TE gap above band 6 of a hexagonal photonic crystal of round holes, with plane group p3m1

Light in the plane of an infinite crystal obeys −∇·(∇H/ε) = (2πν)² H, for the field perpendicular to the plane, where ν is 1 over the vacuum wavelength. The cell is spanned by two unit vectors 120° apart. With centres in fractional coordinates, ε = 1 in discs of radius 0.18 centred at (0.15, 0.3), (0.15, 0.85) and (0.7, 0.85); and ε = 12 elsewhere. Bound max ν₆(k) and min ν₇(k) over the Brillouin zone.

Bounds, including that on |k|, are rounded outwards (lower ones down, upper ones up). So are the percentages that bound gap/midgap, which come from the printed bounds on ν.

Wave vectors are listed in the reciprocal basis, so exp(2πi G·r) is periodic for integers G = (h, j), and |G|² = (4/3)[h² + hj + j²]. The discs fill f = 3×π×0.18²/(√3/2) ≈ 0.3526 of the cell. So 1/ε has mean 0.4066 and Fourier coefficients (11/12) × f F S, where F = 2J₁(x)/x at x = 2π|G| × radius, and S is the mean of exp(−2πi G·r) over the centres. These are the first few, with each entry calculated from unrounded values:

G | G² | x | F | S | coefficient
(1, 0) | 4/3 | 1.31 | 0.801 | 0.289 − 0.222i | 0.0748 − 0.0576i
(1, 1) | 4 | 2.26 | 0.483 | −0.301 | −0.0470
(2, 0) | 16/3 | 2.61 | 0.358 | −0.476 − 0.830i | −0.0550 − 0.0960i
(2, 1) | 28/3 | 3.46 | 0.090 | −0.074 − 0.407i | −0.0022 − 0.0119i
(3, 0) | 12 | 3.92 | −0.017 | −0.364 − 0.402i | 0.0021 + 0.0023i
(2, 2) | 16 | 4.52 | −0.105 | 0.873 | −0.0296
(3, 1) | 52/3 | 4.71 | −0.119 | 0.214 + 0.119i | −0.0083 − 0.0046i

Write [g] for a function's matrix in the kept plane waves. Ritz's method, with [1/ε], gives upper bounds. By Cauchy–Schwarz, multiplication by a positive g is at least the operator that is [1/g]⁻¹ on those waves and 0 on the rest. Apply that to g = 1/ε − 1/c, with a constant c > 12. The omitted waves then decouple and see ε = c. So replacing [1/ε] by 1/c + [1/g]⁻¹ gives lower bounds, so long as each omitted wave has |k + G|² ≥ cν².

Symmetry and time reversal leave 1/12 of the zone, a triangle with corners Γ = (0, 0), M = (1/2, 0) and K = (1/3, 1/3). There |k| ≤ 0.667, so c = (least omitted |G| − 0.667)²/0.68², rounded down, serves up to ν = 0.68. The usual inverse rule, [ε]⁻¹, is the limit c → ∞, which has no such guarantee. Where a coarse search puts the edges:

waves | next G² | c | ν₆ at M | ν₇ at Γ | ν₇ by the inverse rule | time
19 | 28/3 | 12.3 | [0.447, 0.745] | [0.353, 0.910] | 0.604 | 6 ms
61 | 76/3 | 41.2 | [0.531, 0.604] | [0.595, 0.778] | 0.610 | 13 ms
199 | 76 | 140 | [0.538, 0.561] | [0.611, 0.676] | 0.614 | 0.1 s
595 | 676/3 | 444 | [0.539, 0.552] | [0.616, 0.651] | 0.616 | 2.2 s

With 595 waves, the symmetry points and corners have:

k | vacuum ν² | ν₆ | ν₇
Γ | 0, 4/3 (×6) | [0.474, 0.488] | [0.616, 0.651]
M | 1/3 (×2), 1 (×2), 7/3 (×4) | [0.539, 0.552] | [0.625, 0.646]
K | 4/9 (×3), 16/9 (×3), 28/9 (×6) | [0.527, 0.542] | [0.635, 0.655]

The quadratic form is convex in k. So on a triangle, the top Ritz value in the centre's six lowest states is greatest at a corner, and bounds ν₆ from above. Five triangles give ν₆ ≤ 0.565:

corners | its ν there
Γ, (1/4, 0), (1/6, 1/6) | 0.491, 0.526, 0.542
(1/6, 1/6), (1/3, 1/12), K | 0.552, 0.551, 0.565
(1/4, 0), (1/3, 1/12), (1/6, 1/6) | 0.526, 0.551, 0.538
(1/4, 0), M, (1/3, 1/12) | 0.533, 0.564, 0.548
(1/3, 1/12), M, K | 0.558, 0.562, 0.554

For ν₇, take the lower-bound form, replace it by its tangent in k at the centre, and add a large penalty, of rank six, on its own six lowest states there. The least eigenvalue is then at most ν₇², and concave in k, so it's least at a corner. Five triangles give ν₇ ≥ 0.607:

corners | its ν there
Γ, (1/8, 0), (1/12, 1/12) | 0.611, 0.621, 0.622
(1/12, 1/12), (1/4, 0), (1/6, 1/6) | 0.620, 0.634, 0.637
(1/8, 0), (1/4, 0), (1/12, 1/12) | 0.621, 0.634, 0.622
(1/6, 1/6), M, K | 0.621, 0.610, 0.622
(1/4, 0), M, (1/6, 1/6) | 0.634, 0.607, 0.635

Now bisect the worst cell repeatedly, each half keeping its parent's bound if that is better.

triangles | max ν₆ ≤ | min ν₇ ≥ | gap/midgap ≥ | time
1 + 1 | 0.597 | 0.547 | not proved | 1.2 s
5 + 5 | 0.565 | 0.607 | 7.1% | 8.8 s
20 + 20 | 0.554 | 0.616 | 10.5% | 36 s
80 + 20 | 0.552 | 0.616 | 10.9% | 54 s

So 0.552 < ν < 0.616 has no TE mode. Conversely ν₆ ≥ 0.539 at M and ν₇ ≤ 0.646 there too, which encloses both edges and limits the ratio to 18.1%. Before rounding, the cutoff's uncertainty in those two levels makes up 77% of the enclosures' combined width. The Ritz states of ν₆ at M and ν₇ at Γ hold 94% and 73% of their electric energy where ε = 12.

With 301 waves and other sizes:

radius | max ν₆ | min ν₇
0.15 | [0.502, 0.517] | [0.516, 0.554]
0.17 | [0.525, 0.543] | [0.578, 0.624]
0.19 | [0.552, 0.574] | [0.646, 0.712]
0.21 | [0.587, 0.642] | [0.695, 0.730]

Raising ε anywhere lowers every frequency, so 0.574 < ν < 0.578 stays free of TE modes even if each radius errs independently by up to 0.01.